Rydberg blockade on a 29-site patch of the honeycomb lattice, at detuning Δ = 6

29 atoms sit on a triangular grid of spacing 1 (dots are empty):
 .   .   .   .   .   1   .
   .   2   .   3   4   .   .
 .   .   5   6   .   7   .
   8   9   .  10  11   .  12
13   .  14  15   .  16  17
  18  19   .  20  21   .  22
 .   .  23  24   .  25   .
   .  26   .  27  28   .   .
 .   .   .   .   .  29   .
A radius of 2.3 blockades 117 pairs. No such pair may be doubly excited. In units of half the Rabi frequency, H = −Σ σˣᵢ − Δk on the allowed configurations, where k counts excited atoms and Δ = 6. Bound the lowest energy E₀.

Bounds, including those on Hψ/ψ, ⟨k⟩ and the cliques' levels, are rounded outwards (lower ones down, upper ones up). Widths come from the printed bounds.

Keeping the blockade only inside the cliques {1,3,4,7}, {2,5,6}, {8,9,13,14,18,19}, {10,11,15,16,20,21}, {12,17,22}, {23,24,26}, {25,27,28,29} enlarges the space, which can only lower the energy. Each clique is then a superatom whose drive grows as √size, with lowest level −(6 + √(36 + 4×6))/2 > −6.873, −(6 + √(36 + 4×4))/2 > −6.606 and −(6 + √(36 + 4×3))/2 > −6.465, so E₀ ≥ −2×6.873 − 2×6.606 − 3×6.465 = −46.353.

Off-diagonal elements are ≤ 0, so E₀ ≥ min Hψ/ψ for any ψ > 0 (Barta). The N(k) configurations with k excitations leave at most F(k) atoms free to be excited. Take ψ = 1.48ᵏ. Then Hψ/ψ (last column) is lowest for an excited set that leaves the most free:
k | N | such a set | its free atoms | F | −k/1.48 − 6k − 1.48F ≥
0 | 1 | {} | {1…29} | 29 | −42.92
1 | 29 | {1} | {2,5,6,8…29} | 25 | −43.68
2 | 289 | {1,29} | {2,5,6,8…24,26} | 21 | −44.44
3 | 1250 | {1,2,13} | {10,11,12,15,16,17,20…29} | 16 | −43.71
4 | 2448 | {1,2,13,26} | {10,11,12,15,16,17,20,21,22,25,28,29} | 12 | −44.47
5 | 2121 | {1,2,13,26,29} | {10,11,12,15,16,17,20,21,22} | 9 | −46.7
6 | 745 | {1,2,12,13,26,29} | {10,15,20,21} | 4 | −45.98
7 | 84 | {1,2,10,12,13,23,25} | {} | 0 | −46.73
So this ψ gives E₀ ≥ −46.73. From above, ψ = 7.3ᵏ weights the rows by N×53.29ᵏ, mostly k = 6 (14.2%) and k = 7 (85.1%). The unrounded weights give ⟨k⟩ ≥ 6.8427, so E₀ ≤ −(6 + 2/7.3)⟨k⟩ ≤ −42.93.

Now let ψ be any function of k. Barta gives E₀ ≥ −46.4 if every ratio r(k) = ψ(k+1)/ψ(k) has F(k)r(k) ≤ 46.4 − 6k − k/r(k−1). Rounding each down:
  r(0) = 46.4/29 → 1.6
  r(1) = (46.4 − 6 − 1/1.6)/25 → 1.591
  r(2) = (46.4 − 12 − 2/1.591)/21 → 1.578
  r(3) = (46.4 − 18 − 3/1.578)/16 → 1.656
  r(4) = (46.4 − 24 − 4/1.656)/12 → 1.665
  r(5) = (46.4 − 30 − 5/1.665)/9 → 1.488
  r(6) = (46.4 − 36 − 6/1.488)/4 → 1.591
and finally 46.4 − 42 − 7/1.591 ≈ 0.00025 ≥ 0. This is a tridiagonal eigenproblem with squared off-diagonals (k+1)F(k) = 29, 50, 63, 64, 60, 54, 28. Rayleigh's upper bound replaces F(k) by its mean (k+1)N(k+1)/N(k), giving 29, 2²×289/29 ≈ 39.9, 3²×1250/289 ≈ 38.9, 4²×2448/1250 ≈ 31.3, 5²×2121/2448 ≈ 21.7, 6²×745/2121 ≈ 12.6, 7²×84/745 ≈ 5.52.

Barta's and Rayleigh's bounds, each optimized separately, with parameters counted after symmetry and widths relative to the 2.0654 that driving provably gains below −42:
  ψ(k), from the two tridiagonal eigenvalues (7 parameters): [−46.3980, −42.9423], 167%
  a factor per excited atom (17 parameters, 0.2 s): [−45.5962, −43.9408], 80%
  × a function of k (23 parameters, 0.2 s): [−45.1960, −43.9417], 61%
  × a factor per free atom (38 parameters, 0.8 s): [−44.2353, −44.0523], 8.9%
  × pair factors at distance 2 in the blockade graph (112 parameters, 8 s): [−44.1686, −44.0555], 5.5%
  eigenvector (all 6967 configurations): [−44.0655, −44.0654]

Eigenvectors also give E₀ ≥ −42.3973 at Δ = 5.75 and −45.7396 at 6.25. By concavity in Δ, the ground state's ⟨k⟩ lies between 4(44.0654 − 42.3973) = 6.6724 and 4(45.7396 − 44.0654) = 6.6968. So a measurement finds one of the 84 maximum independent sets with probability ≥ ⟨k⟩ − 6 ≥ 0.6724 (numerically 0.72).